Using the spin of an open shell in a 2-RDM bound: 9 electrons in 6 orbitals of the methylperoxyl radical with its O2–O3 bond stretched to 1.65 Å

The methylperoxyl radical (CH₃O₂, SMILES CO[O], with its heavy atoms numbered from the left), with its O2–O3 bond stretched from 1.30 to 1.65 Å. Its heavy atoms lie in the xy plane. We keep 9 electrons in 6 localized ROHF/cc-pVDZ orbitals of the doublet, and freeze the other 16. Filled in the mean field: 1 = s(O3), 2 = σ(O2–O3), 3 = pz(O2), 4 = p(O3). Half filled: 5 = pz(O3). Empty: 6 = σ*(O2–O3).

H = Σ h_pq E_pq + ½ Σ (pq|rs)(E_pq E_rs − δ_qr E_ps), where E_pq = a_p†a_q + b_p†b_q, and a and b annihilate up and down electrons. Our bounds are for this finite model, defined by these rounded integrals, with h_pq = h_qp, (pq|rs) = (qp|rs) = (rs|pq) and all others zero. Repulsion integrals under 2 were replaced by their mean field. All energies are in millihartree.
h11 = −5680, h22 = −4919, h33 = −3829, h44 = −5106, h55 = −5137, h66 = −4548, h12 = −322, h14 = 2, h16 = 168, h24 = 10, h26 = 577, h35 = −209, h46 = −12
(11|11) = 827, (11|22) = 532, (11|33) = 290, (11|44) = 770, (11|55) = 776, (11|66) = 548, (22|22) = 639, (22|33) = 521, (22|44) = 537, (22|55) = 542, (22|66) = 626, (33|33) = 764, (33|44) = 302, (33|55) = 317, (33|66) = 553, (44|44) = 802, (44|55) = 727, (44|66) = 540, (55|55) = 814, (55|66) = 549, (66|66) = 653
(12|12) = 59, (13|13) = 3, (14|14) = 153, (15|15) = 153, (16|16) = 73, (23|23) = 24, (24|24) = 25, (25|25) = 24, (26|26) = 229, (35|35) = 20, (36|36) = 25, (45|45) = 40, (46|46) = 24, (56|56) = 25
(11|12) = −19, (11|16) = 40, (11|24) = −2, (11|26) = −216, (11|35) = 62, (11|46) = 3, (22|12) = 54, (22|16) = −61, (22|26) = −6, (22|35) = 4, (33|12) = 18, (33|16) = −51, (33|26) = 189, (33|35) = −70, (44|12) = 23, (44|14) = −2, (44|16) = −10, (44|24) = −3, (44|26) = −198, (44|35) = 56, (44|46) = 4, (55|12) = 22, (55|16) = −10, (55|24) = −3, (55|26) = −196, (55|35) = 65, (55|46) = 3, (66|12) = 32, (66|16) = −47, (66|24) = −3, (66|26) = 13, (66|35) = −5
(12|16) = −63, (12|26) = −15, (12|35) = 4, (13|15) = 18, (13|25) = 4, (13|36) = −2, (13|56) = −3, (14|24) = 22, (14|46) = −18, (15|23) = 11, (15|25) = 20, (15|56) = −18, (16|26) = −11, (16|35) = 3, (23|25) = 6, (23|36) = 22, (23|56) = −9, (24|46) = −23, (25|36) = −4, (25|56) = −23, (26|35) = −55, (26|46) = −2, (34|45) = 5

How cheaply can we narrow the window on the energy E of the lowest doublet, and how much comes from its spin alone? The variational 2-RDM (two-electron reduced density matrix) lower bound, or bootstrap, is a semidefinite program. Its unknowns are the one- and two-body moments (expectation values), and it minimizes ⟨H⟩ under conditions that the true state meets. The moments that it finds, the minimizer, need not be those of any state. They can be taken real, and averaged over spin rotations and the changes of orbitals' signs that leave H unchanged. For an open shell, averaging over rotations makes the program smaller but the bound weaker. We start with the sum rules ⟨N⟩ = 9, ⟨E_pq N⟩ = 9⟨E_pq⟩ and ⟨S²⟩ = ¾, and with ⟨O†O⟩ ≥ 0 for every O that removes two electrons (the P condition), adds two (Q) or moves one (G). Our plan from the start is to take the state with Sz = S in place of the average over rotations. In the first step we compare that with some cheap conditions, and then we set a target for the gap. At each later step we try further conditions, going on to larger ones, up to a limit, if none gains much. We shortlist them by their results, and from that list keep the cheapest that meets the target, or else the cheapest that gains at least half as much as the best.

For orbital 1, say, α1 = a1†a1, β1 = b1†b1, α1′ = 1 − α1, n1 = E11, m1 = 2 − n1, q1 = n1 − 1, S1 is its spin, and z1, s1 and d1 project on zero, single and double occupation. A configuration lists the number of electrons in each orbital. The upper bound comes from a trial state, here the lowest doublet eigenvector, at −25475.816. Its main configurations, with their weights rounded down, are 222210 90.4%, 202212 4.8%, 221220 1.5%, 211221 1.4%, 212211 0.84%, 112212 0.31%. Numbers are computed in floating point unless they are called proved. Proved bounds are rounded outwards. Unproved energies and gains can be off by 1 in their last digit, as we round them so that they add up. Working uses the printed numbers, an expectation value given without working uses the unrounded moments, and a 0 may be a small number rounded.

Step 1. P, Q and G give −25481.847, which leaves a gap of 6.031. We show a few of the moments, rounded, in units of 10⁻⁴. We mostly pick ones that differ a lot from the trial state's, or that a test below depends on.
moment | meaning | trial state | minimizer
d6 | σ*(O2–O3) doubly occupied | 550 | 672
n6 | electrons in σ*(O2–O3) | 1348 | 1512
m2n6 | holes in σ(O2–O3) times electrons in σ*(O2–O3) | 2277 | 2507
S2·S5 | spin correlation of σ(O2–O3) and pz(O3) | −19 | 89
S5·S6 | spin correlation of pz(O3) and σ*(O2–O3) | −60 | −93
E62 | an electron from σ(O2–O3) to σ*(O2–O3) | 533 | 500
E52E65 | electrons from σ(O2–O3) to pz(O3) and from pz(O3) to σ*(O2–O3) | 866 | 1602
Against the trial state, the minimizer changes the terms of H that move no electrons by +9.79. Among the others, it saves most on moving an electron from σ(O2–O3) to σ*(O2–O3) (−8.49), then a pair from σ(O2–O3) to σ*(O2–O3) (−3.67), then two electrons from σ(O2–O3) and pz(O2) to pz(O3) and σ*(O2–O3) (−2.87).

In this step we search separately for inequalities that involve the total spin, and reserve up to two numbered tests for them, even if other kinds of test promise more. To find the other numbered tests, we scan thousands of simple inequalities and equations at the minimizer, and pick a few that it breaks, favouring short ones with a large estimated gain.

(1) While σ*(O2–O3) holds one electron, the other orbitals have spin 0 or 1, to make ½ in all. Then S6·S = ½(S² + S6² − (S − S6)²) is ¾ or −¼. So S6·S ≥ −¼ s6.
⟨S6·S⟩ = ⟨¾ s6 + S1·S6 + S2·S6 + S3·S6 + S4·S6 + S5·S6⟩ = ¾(168) + (−7) + (−128) + 3 + (−1) + (−93) = −100
⟨¼ s6 + S6·S⟩ = ¼(168) + (−100) = −58, which is impossible. The trial state gives 96. Mixing in 58/154 ≈ 38% of the trial state would repair it, so alone it can close at most that much of the gap.

Erdahl's T2 condition is ⟨O†O + OO†⟩ ≥ 0 for any sum O of products of a creator followed by two annihilators. The three-body terms cancel.
(2) This tests the amplitude for moving an electron from σ(O2–O3) to σ*(O2–O3) with the T2 operators u = a5†a2a6, v = b5†a2b2 and w = b5†a6b6, writing (u,v) for ⟨u†v + vu†⟩.
(u,u) = ⟨α2α5′α6 + α2′α5α6′⟩ = ⟨¼ m2 + ¼ n6 + ¼ m2q5 − ¼ m2n6 − ¼ q5n6 − ⅓ S2·S5 + ⅓ S2·S6 − ⅓ S5·S6⟩ = 24
(v,v) = ⟨α2β2β5′ + α2′β2′β5⟩ = ⟨½ − ½ m2 − ½ q5 + z2 + ½ m2q5⟩ = 4695
(w,w) = ⟨β5′α6β6 + β5α6′β6′⟩ = ⟨½ + ½ q5 − ½ n6 + d6 − ½ q5n6⟩ = 5017
(u,v) = ⟨a6†b5†b2a5⟩ = ⟨⅙ E62 + ⅙ E62q5 + ⅓ E52E65⟩ = 668
(u,w) = ⟨−a5†b6†b5a2⟩ = ⟨−⅙ E62 − ⅙ E62q5 − ⅓ E52E65⟩ = −668
(v,w) = ⟨a6†b6†b2a2⟩ = ⟨½ E62²⟩ = −2152
For O = 13u − v + w, (O,O) = 169(24) + 4695 + 5017 − 26(668) + 26(−668) − 2(−2152) = −16664, which is impossible. The trial state gives 4119. So alone it can close at most 16664/20783 ≈ 80% of the gap.

(3) An odd number of electrons in s(O3), p(O3) and σ*(O2–O3) leaves a net spin. With Y = m1 + 2 m2 + m4 − n6 − 1 and T = S1 + S4 + S6, Y + 2Tz is odd, so its square is at least 1, and averaging over rotations gives 3Y² + 4T² ≥ 3.
⟨Y²⟩ = ⟨1 − m1 − m4 + 3 n6 + 2 z1 + 8 z2 + 2 z4 + 2 d6 + 4 m1m2 + 2 m1m4 − 2 m1n6 + 4 m2m4 − 4 m2n6 − 2 m4n6⟩ = 10000 − 74 − 52 + 3(1512) + 2(15) + 8(507) + 2(17) + 2(672) + 4(36) + 2(0) − 2(138) + 4(5) − 4(2507) − 2(75) = 9584
⟨T²⟩ = ⟨¾ s1 + ¾ s4 + ¾ s6 + 2 S1·S4 + 2 S1·S6 + 2 S4·S6⟩ = ¾(44) + ¾(17) + ¾(168) + 2(0) + 2(−7) + 2(−1) ≈ 156
⟨3Y² + 4T² − 3⟩ = 3(9584) + 4(156) − 30000 = −624, which is impossible. The trial state gives 150. So alone it can close at most 624/774 ≈ 81% of the gap.

T1 is like T2, but for products of three annihilators. T2′ extends T2 by letting each of its two squares add its own single annihilators, on any of the same orbitals, to O. Braces limit O to some orbitals. We can ask that a few orbitals have a positive reduced density matrix, with only the electron numbers and spins that the other orbitals can complete. Its higher moments are new unknowns, shared with any other condition on those orbitals.
A condition's cost is its number of Lagrange multipliers: one for an equation or inequality, and r(r + 1)/2 for each spin block with r rows, which makes 2034 for P, Q and G. Its least eigenvalue is that of its matrix at the current minimizer, in the moments' units, with a row for each distinct product of operators. Its gain is the rise in the bound when we add it and solve again. A density matrix has a row for each allowed state. Higher moments are chosen to make the least eigenvalue as large as possible, even where kept conditions share them.
Instead of averaging over rotations, we can take the member |ψ⟩ of the multiplet with Sz = S. Its up and down moments are then separate unknowns, the sum rules say that N↑ − 5, N↓ − 4 and S₊ = Σ a_p†b_p annihilate it, and each block has one change in Sz instead of one spin.
To search for good orbitals for a type of condition, we estimate the gains of many choices, solve with up to three of the most promising, and list the best. Other candidates may just take the orbitals of a numbered test. In all we solve with 15 conditions, and list 9.
condition | cost | least eigenvalue | gain
(2) alone | 1 | – | 1.633
(3) alone | 1 | – | 0.057
(1) alone | 1 | – | 0.035
(2) with any coefficients | 6 | −101 | 1.642
density matrix of {2,5,6} | 70 | −36 | 3.077
T1 on {1,2,5,6} | 220 | −149 | 1.161
T2 on {2,5,6} | 423 | −238 | 1.990
T2′ on {2,5,6} | 606 | −238 | 2.309
P, Q and G for Sz = S | 5772 | – | 4.252
Taking Sz = S gains most in this table, but we put a low cap on the others' cost. Adding all of T1 instead would gain 1.629 at a cost of 2695. As planned, we take Sz = S from now on, and the gap falls to 1.779. We set a target of 0.3.

Step 2.
moment | meaning | trial state | minimizer
s5 | pz(O3) singly occupied | 9676 | 9539
q5n6 | excess electrons in pz(O3) times electrons in σ*(O2–O3) | 178 | 276
α3 − β3 | spin density of pz(O2) | 321 | 440
α5 − β5 | spin density of pz(O3) | 9573 | 9441
E62 | an electron from σ(O2–O3) to σ*(O2–O3) | 533 | 575

The negative eigenvalues of the whole T1 matrix, over spin orbitals, add up to −90 in those units, with most weight on products of the orbitals 366 (28%), 236 (21%), 256 (15%) and 266 (10%). Those of T2 add up to −1093, led by 6†26 (6%), 2†36 (6%), 6†25 (5%) and 5†26 (5%).

(4) X = β2′ + α5 − β6 takes integer values, so X(X − 1) ≥ 0.
⟨½X(X − 1)⟩ = ⟨β6 + β2′α5 − β2′β6 − α5β6⟩ = 680 + 624 − 633 − 677 = −6, which is impossible. The trial state gives 1.9. So alone it can close at most 6/7.9 ≈ 76% of the gap.

(5) In a doublet, the spins of σ(O2–O3) and σ*(O2–O3) are correlated equally along every axis, since 3 S2z S6z − S2·S6 has spin 2, which can't couple ½ to ½.
⟨3 S2z S6z − S2·S6⟩ = ⟨−½ α2′α6 + ½ β2′α6 + ½ α2′β6 + a2†b6†b2a6 − ½ β2′β6⟩ = −½(614) + ½(552) + ½(504) + 91 − ½(633) = −4.5, which is impossible.

Three sets in braces give the orbitals for each of O's three factors. Spin-resolved P, Q and G count only the part of O|ψ⟩ whose spin equals its Sz = M ≥ 0. With O′ = [S₊, O] and O″ = [S₊, O′], its squared norm is ⟨O†O⟩ − ⟨O′†O′⟩/(2M + 2) + ⟨O″†O″⟩/(2(2M + 2)(2M + 3)). The quadrupole sum rules say that all two-body operators of spin 2 have zero expectation in a doublet.
We solve with 22 conditions, and list 12. From a long list like this one we also drop some at random, but never the best of all.
condition | cost | least eigenvalue | gain
(4) alone | 1 | – | 0.033
T1 on {2,3,6} | 92 | −11 | 0.020
density matrix of {2,5,6} | 100 | – | 0.152
density matrix of {2,3,6} | 100 | – | 0.301
quadrupole sum rules | 120 | – | 0.203
T1 on {1,2,3,6} | 620 | −35 | 0.363
spin-resolved Q | 786 | 0 | 0.000
spin-resolved P | 786 | 13 | 0.000
T2′ on {2,6}†{2,6}{3,5} | 1128 | −27 | 0.370
T2 on {2,6}†{1,3}{2,3,6} | 1166 | −35 | 0.415
T1 on {1,2,6}{1,2,6}{2,3,5,6} | 1178 | −38 | 0.488
spin-resolved G | 3294 | −9.9 | 0.144
We keep the density matrix of {2,3,6}, and the gap falls to 1.478.

Step 3. The unit is now 10⁻⁵.
moment | meaning | trial state | minimizer
s5 | pz(O3) singly occupied | 96760 | 95854
q5n6 | excess electrons in pz(O3) times electrons in σ*(O2–O3) | 1780 | 2556
α3 − β3 | spin density of pz(O2) | 3211 | 3937
α5 − β5 | spin density of pz(O3) | 95729 | 94820
E62 | an electron from σ(O2–O3) to σ*(O2–O3) | 5330 | 5596

The negative eigenvalues of T1 add up to −722, led by 236 (31%), 256 (18%), 266 (18%) and 366 (14%). Those of T2 add up to −10041, led by 2†26 (7%), 5†26 (6%), 6†26 (6%) and 2†25 (4%).

(6) This tests the amplitude for moving an electron from s(O3) to σ(O2–O3) with the T2 operators u = a5†b2b6 and v = a5†b1b6.
(u,u) = ⟨β2α5′β6 + β2′α5β6′⟩ = ⟨β6 + β2′α5 − β2′β6 − α5β6⟩ = 6713 + 6151 − 6258 − 6692 = −86, which is already impossible
(v,v) = ⟨β1α5′β6 + β1′α5β6′⟩ = ⟨β6 + β1′α5 − β1′β6 − α5β6⟩ = 6713 + 380 − 379 − 6692 = 22
(u,v) = ⟨−b2†b1α5 + b2†b1β6⟩ = −1324 + 1310 = −14
For O = 4u + v, (O,O) = 16(−86) + 22 + 8(−14) = −1466, which is impossible. The trial state gives 271. So alone it can close at most 1466/1737 ≈ 84% of the gap.

(7) In a doublet, the spins of σ(O2–O3) and pz(O2) are correlated equally along every axis, since S2·S3 − 3 S2z S3z has spin 2, which can't couple ½ to ½.
⟨S2·S3 − 3 S2z S3z⟩ = ⟨−½ α2′α3′ + ½ β2′α3′ + ½ α2′β3′ − a2†b3†b2a3 − ½ β2′β3′⟩ = −½(0) + ½(30) + ½(1055) − 135 − ½(925) = −55, which is impossible.

We solve with 19 conditions, and list 12.
condition | cost | least eigenvalue | gain
(6) alone | 1 | – | 0.091
T2 on {5}†{6}{1,2} | 48 | −88 | 0.092
T1 on {1,2,3} | 92 | 89975 | 0.000
density matrix of {2,5,6} | 100 | – | 0.119
quadrupole sum rules | 120 | – | 0.282
T2′ on {3,4} | 216 | −27 | 0.003
spin-resolved Q | 786 | 0 | 0.000
spin-resolved P | 786 | 93 | 0.000
T2 on {1,2,3,5,6}†{2}{5,6} | 1040 | −122 | 0.144
T1 on {1,2,6}{1,2,6}{2,3,5,6} | 1178 | −210 | 0.323
T1 on {1,2,3,5,6} | 2660 | −211 | 0.328
spin-resolved G | 3294 | −102 | 0.192
The last addition has raised the gain of the quadrupole sum rules from 0.203 to 0.282. We keep the quadrupole sum rules, and the gap falls to 1.196.

Step 4. The unit is now 10⁻⁴.
moment | meaning | trial state | minimizer
q5 | excess electrons in pz(O3) | 323 | 390
s5 | pz(O3) singly occupied | 9676 | 9606
α3 − β3 | spin density of pz(O2) | 321 | 381
α5 − β5 | spin density of pz(O3) | 9573 | 9505
E62E53 | electrons from σ(O2–O3) to σ*(O2–O3) and from pz(O2) to pz(O3) | 1641 | 1816
Against the trial state, the minimizer changes the terms of H that move no electrons by +3.91. Among the others, it saves most on moving two electrons from σ(O2–O3) and pz(O2) to pz(O3) and σ*(O2–O3) (−1.85), then an electron from σ(O2–O3) to σ*(O2–O3) (−1.71), then an electron from s(O3) to σ(O2–O3) (−0.57).

The negative eigenvalues of T1 add up to −44, led by 236 (40%), 366 (22%), 256 (18%) and 266 (6%). Those of T2 add up to −586, led by 2†26 (6%), 6†26 (6%), 5†26 (5%) and 2†25 (4%).

We solve with 9 conditions, and list 6.
condition | cost | least eigenvalue | gain
spin-resolved P | 786 | 8.2 | 0.000
spin-resolved Q | 786 | 0 | 0.000
T2 on {1,2,6}†{2,6}{3,5} | 1488 | −12 | 0.404
T2′ on {1,2,6} | 1896 | −0.42 | 0.005
T1 on {1,2,3,5,6} | 2660 | −17 | 0.363
spin-resolved G | 3294 | −2.0 | 0.033
The last addition has cut the gain of spin-resolved G from 0.192 to 0.033. We keep T2 on {1,2,6}†{2,6}{3,5}, and the gap falls to 0.792.

Step 5.
moment | meaning | trial state | minimizer
m4 | holes in p(O3) | 14 | 53
m3m4 | holes in pz(O2) times holes in p(O3) | 4 | 30
α3 − β3 | spin density of pz(O2) | 321 | 365
α5 − β5 | spin density of pz(O3) | 9573 | 9506
E62 | an electron from σ(O2–O3) to σ*(O2–O3) | 533 | 540

The negative eigenvalues of T1 add up to −33, led by 366 (50%), 236 (27%), 266 (7%) and 256 (5%). Those of T2 add up to −429, led by 4†36 (5%), 2†45 (5%), 6†26 (5%) and 5†26 (5%).

(8) This tests the amplitude for moving a pair from pz(O2) to p(O3) with the T2 operators u = a3†b4b5, v = a4†b3b5, w = a3†b2b5 and x = a3†b3b6.
(u,u) = ⟨α3′β4β5 + α3β4′β5′⟩ = ⟨β4′ − α3′β4′ + α3′β5 − β4′β5⟩ = 31 − 0 + 2 − 27 = 6
(v,v) = ⟨β3α4′β5 + β3′α4β5′⟩ = ⟨β3′ − β3′α4′ − β3′β5 + α4′β5⟩ = 377 − 16 − 372 + 19 = 8
(w,w) = ⟨β2α3′β5 + β2′α3β5′⟩ = ⟨β2′ − β2′α3′ − β2′β5 + α3′β5⟩ = 662 − 3 − 135 + 2 = 526
(x,x) = ⟨α3′β3β6 + α3β3′β6′⟩ = ⟨β3′ − α3′β3′ + α3′β6 − β3′β6⟩ = 377 − 5 + 6 − 111 = 267
(u,v) = ⟨−a4†b4†b3a3⟩ = −7
(u,w) = ⟨−b4†b2 + b4†b2α3′ + b4†b2β5⟩ = −45 + 0 + 12 = −33
(u,x) = ⟨b3†b6†b5b4⟩ = 10
(v,w) = ⟨−a4†b2†b3a3⟩ = 1
(v,x) = ⟨−a4†b6†b5a3⟩ = 3
(w,x) = ⟨b3†b6†b5b2⟩ = 150
For O = 11u + 7v + w − x, (O,O) = 121(6) + 49(8) + 526 + 267 + 154(−7) + 22(−33) − 22(10) + 14(1) − 14(3) − 2(150) = −441, which is impossible. The trial state gives 309.

We solve with 14 conditions, and list 11.
condition | cost | least eigenvalue | gain
(8) with any coefficients | 10 | −2.4 | 0.021
density matrix of {2,4,6} | 100 | – | 0.038
spin-resolved P | 786 | 10 | 0.000
spin-resolved Q | 786 | 0 | 0.000
T1 on {1,2,6}{1,2,6}{2,3,5,6} | 1178 | −14 | 0.161
T2 on {3,4}†{5,6}{2,3,4} | 1488 | −2.7 | 0.027
T2′ on {1,2,6} | 1896 | −0.42 | 0.005
T1 on {1,2,3,5,6} | 2660 | −14 | 0.161
T1 on {1,2,3,4,6} | 2660 | −15 | 0.175
spin-resolved G | 3294 | −0.67 | 0.035
T2′ on {1,2,6}†{3,5}{1,2,6} | 4502 | −14 | 0.439
We keep T2′ on {1,2,6}†{3,5}{1,2,6}, and the gap falls to 0.353.

Step 6.
moment | meaning | trial state | minimizer
m4 | holes in p(O3) | 14 | 49
m3m4 | holes in pz(O2) times holes in p(O3) | 4 | 27
α3 − β3 | spin density of pz(O2) | 321 | 343
α5 − β5 | spin density of pz(O3) | 9573 | 9521
E62 | an electron from σ(O2–O3) to σ*(O2–O3) | 533 | 539

The negative eigenvalues of T1 add up to −13, led by 366 (48%), 236 (35%), 256 (4%) and 223 (3%). Those of T2 add up to −247, led by 2†45 (10%), 4†23 (7%), 4†36 (6%) and 3†45 (5%).

(9) This tests the amplitude for moving a pair from pz(O2) to p(O3) with the T2 operators u = a3†b4b5, v = a4†b3b5, w = a2†b4b6 and x = a3†b2b5.
(u,u) = ⟨α3′β4β5 + α3β4′β5′⟩ = ⟨β4′ − α3′β4′ + α3′β5 − β4′β5⟩ = 5
(v,v) = ⟨β3α4′β5 + β3′α4β5′⟩ = ⟨β3′ − β3′α4′ − β3′β5 + α4′β5⟩ = 10
(w,w) = ⟨α2′β4β6 + α2β4′β6′⟩ = ⟨β4′ − α2′β4′ + α2′β6 − β4′β6⟩ = 514
(x,x) = ⟨β2α3′β5 + β2′α3β5′⟩ = ⟨β2′ − β2′α3′ − β2′β5 + α3′β5⟩ = 526
(u,v) = ⟨−a4†b4†b3a3⟩ = −7
(u,w) = ⟨−a3†b6†b5a2⟩ = −25
(u,x) = ⟨−b4†b2 + b4†b2α3′ + b4†b2β5⟩ = −35
(v,w) = 0
(v,x) = ⟨−a4†b2†b3a3⟩ = 2
(w,x) = 0
For O = 17u + 10v + w + x, (O,O) = 289(5) + 100(10) + 514 + 526 + 340(−7) + 34(−25) + 34(−35) + 20(0) + 20(2) + 2(0) = −895, which is impossible. The trial state gives 424.

We solve with 11 conditions, and list 8.
condition | cost | least eigenvalue | gain
(9) with any coefficients | 10 | −2.3 | 0.018
T1 on {1,2,3,4} | 620 | 9023 | 0.000
spin-resolved P | 786 | 14 | 0.000
spin-resolved Q | 786 | 0 | 0.000
T2 on {2,4,6}†{3,5}{4,6} | 1488 | −10 | 0.124
T2′ on {3,4,5} | 1896 | −0.62 | 0.001
spin-resolved G | 3294 | −0.97 | 0.023
T2 on {2,3,4}†{5,6}{2,3,4} | 3312 | −3.1 | 0.036
We keep T2 on {2,4,6}†{3,5}{4,6}, and the gap falls to 0.229.

That meets the target. All three spin-resolved conditions and the quadrupole sum rules, in place of our additions, would leave 1.550. Leaving out each addition in turn would lose 0.004, 0.122, 0.000, 0.441 and 0.124. So T2 on {1,2,6}†{2,6}{3,5}, the costliest that the target can spare, could now be dropped, which would save 1488 and leave a gap of 0.229. For comparison, P, Q and G for Sz = S would leave 1.038 with all of T1 at a cost of 8610, or 0.000 with all of T2′ at a cost of 109632.

For the conditions that we kept, the Lagrange multipliers write H as a constant plus terms with nonnegative expectation values (a sum-of-squares certificate, too long to print). Rounding them and the trial state, checking in exact arithmetic and rounding the result outwards proves −25476.046 ≤ E ≤ −25475.816.
Evaluating the certificate in the trial state shows where the remaining gap is, rounded so as to add up: 0.029 in Q, 0.134 in G, 0.024 in the density matrix of {2,3,6}, 0.029 in T2′ on {1,2,6}†{3,5}{1,2,6} and 0.013 in T2 on {2,4,6}†{3,5}{4,6}. The other conditions have under 0.001 each.